Weighted clusters for the SU(4) Heisenberg model on the pendant-spin kagome lattice, J = (1, 1)

SU(4) spins, each with four colours, sit on the infinite kagome lattice with one extra site hanging from every site. Its 2D cell has six sites (A1 to A3, B1 to B3), and A2(0,1) is A2 shifted by (0,1) cells. Each cell's nine bonds form two symmetry classes:
class 1, J₁ = 1: A1–A2, A1–A2(0,1), A1–A3, A1–A3(−1,1), A2–A3, A2–A3(−1,0) (making a connected net)
class 2, J₂ = 1: A1–B1, A2–B3, A3–B2 (to the pendant sites, making dimers)
H = Σ J Pᵢⱼ counts each bond once. Pᵢⱼ swaps two sites' colours. Bound the ground-state energy per site, e.

Bounds are rounded outwards (lower ones down, upper ones up), and a tiny safety margin can shift even round values. Gaps and percentages come from the printed numbers.

Let p₁, p₂ be the means of ⟨P⟩ over each class. Then e = p₁ + 0.5 p₂. The contents of Young diagrams with at most four rows show p₂ ≥ −1 on a bond and 4p₁ + p₂ ≥ −3 on a five-arm star (A1, A2, A3, B1, A2(0,1), A3(−1,1)). Multiplying by 0.25 and 0.25 and summing gives e ≥ −1.0000.

Any state bounds e from above. These repeat a unit along the given cell vectors, perhaps with commuting or disjoint gates on top, so that interval arithmetic can evaluate them on the infinite lattice.
optimized unit | repeated by | e ≤
six unentangled spins | (1,0) (0,1) | 10⁻⁶
two 6-site clusters | (1,0) (1,−2) | −0.6426
three 6-site clusters joined by three 2-site gates | (1,0) (1,−3) | −0.6429

For Anderson's cluster bound, spread one cell's total couplings, 6 for p₁ and 3 for p₂, over the matching terms in a cluster, to make an operator W. Averaged over its symmetry copies, ⟨W⟩ = 6e in the ground state, so e ≥ λ/6 for its lowest eigenvalue λ. The weights can be tuned, and other terms added with weights that cancel over equivalent places, since neither changes that average. These are five of 31 clusters tried with tuned weights, each the best trade-off of bound and simplicity in its size range, except II, picked as a weaker contrast:
I, A1 with four of its five neighbours: A1, A2, A3, A2(0,1), B1
II, a class-1 triangle with three of its nine neighbours: A1, A2, A3, B1, B2, B3
III, A1 with its five neighbours and one further site: A1, A2, A3, A2(0,1), A3(−1,1), B1, B2(−1,1)
IV, a class-1 triangle with five of its nine neighbours: A1, A2, A3, B3, A1(0,−1), A3(−1,0), B1, B2
V, A1 with its five neighbours and four further sites: A1, B1, A2, A3, A2(0,1), A3(−1,1), B2, B3, B3(0,1), B2(−1,1)

The table has certified lower bounds on e, with the number of free weights in brackets. The gap is from a row's best bound to the best trial state's energy, relative to 1.0179, that state's depth below the infinite-temperature energy 0.375.
cluster | sites | bonds by class | equal weights | tuned weights | added pair terms | added three-site terms | gap | seconds
I | 5 | 4+1 | −1.2501 | −1.1582 (3) | −1.1544 (5) | −1.1544 (7) | 50% | 0.2
II | 6 | 3+3 | −1.2208 | none free | none free | none free | 57% | 0.1
III | 7 | 6+2 | −1.1376 | −0.9411 (6) | −0.8906 (13) | −0.8814 (29) | 23% | 0.6
IV | 8 | 6+3 | −1.1319 | −0.9169 (4) | −0.8693 (8) | −0.8513 (18) | 20% | 0.9
V | 10 | 6+5 | −1.0109 | −0.8880 (2) | −0.8563 (5) | not run | 21% | 3
On IV, tuned weights close 44% of the gap from −1.1319, added pair terms 9.7% and added three-site terms 3.7%. The 5 sites of I beat the 6 of II by 0.0664.

Number the sites of V from 1 to 10. Each row's terms share its weight evenly.
for | terms | equal weight | mean in a ground state of that W | tuned weight
p₁ | 1–3, 1–4, 1–5, 1–6 | 4 | −0.559 | 5.84
p₁ | 3–4, 5–6 | 2 | −0.957 | 0.16
p₂ | 1–2 | 0.6 | −0.356 | 1.19
p₂ | 3–8, 4–7, 5–9, 6–10 | 2.4 | −0.708 | 1.81
Equal weights let p₁ be −0.957 on 3–4 but −0.559 on the equivalent 1–3. Tuning gives these two terms the weights 0.080 and 1.5, and both means become −0.538 in a mixture of the tuned W's lowest states. For the Young diagrams [4,3,2,1], [3,3,2,2], [5,2,2,1], [4,4,1,1], [4,2,2,2], W's lowest levels are −5.3279, −5.3276, −5.3275, −5.3210, −5.3066, and no other sector goes below the least of them. With these rounded weights, interval Cholesky factorization proves W ≥ −5.3280, so e ≥ −0.8880.

That optimum still tells apart operators that the lattice makes equivalent. Added terms equalize the set below, the best of up to four tried, using two of the three further free weights.
added terms | mean beforehand | weight
P on 1–7, 1–8, 1–9, 1–10 | 0.268 | 0.82
P on 2–3, 2–4, 2–5, 2–6 | −0.195 | −0.76
P on 3–7, 4–8, 5–10, 6–9 | −0.024 | −0.06
The four earlier weights are now 5.82, 0.18, 2.25, 0.75. With this rounding, W ≥ −5.1394, so e ≥ −0.8566, a gain of 0.0314. The table's −0.8563 comes from a separate certificate, with all five free weights tuned to seven decimals.

The best lower bound is the table's entry for IV with added three-site terms, whose certificate isn't printed. So −0.8513 ≤ e ≤ −0.6429, which is 0.6429 to 0.8513 below the unentangled state's 0.
uncertified mean | optimum of cluster IV | best trial state | difference × coefficient in e
p₁ | −0.5372 | −0.2935 | 0.2437
p₂ | −0.6280 | −0.6988 | −0.0354
The last column adds up to 0.2083, which differs from cluster IV's gap of 0.2084 owing to rounding.

Retuning cluster IV, without added terms, at other values of J₂ gives these bounds, beside its uncertified means:
J₂ | e ≥ | p₁ | p₂
0.25 | −0.7374 | −0.74 | 0.001
0.5 | −0.7499 | −0.69 | −0.24
0.75 | −0.8223 | −0.56 | −0.71
1.25 | −1.0174 | −0.51 | −0.82
1.5 | −1.1215 | −0.49 | −0.85
2 | −1.3378 | −0.46 | −0.88
Used as a trial state at another J₂, the original ground state has energy e + (0.5 p₂)(J₂ − 1), which can't be below that row's bound. Since e ≤ −0.6429, J₂ = 0.25 gives p₂ ≤ (−0.7374 + 0.6429)/(−0.375) ≤ 0.252.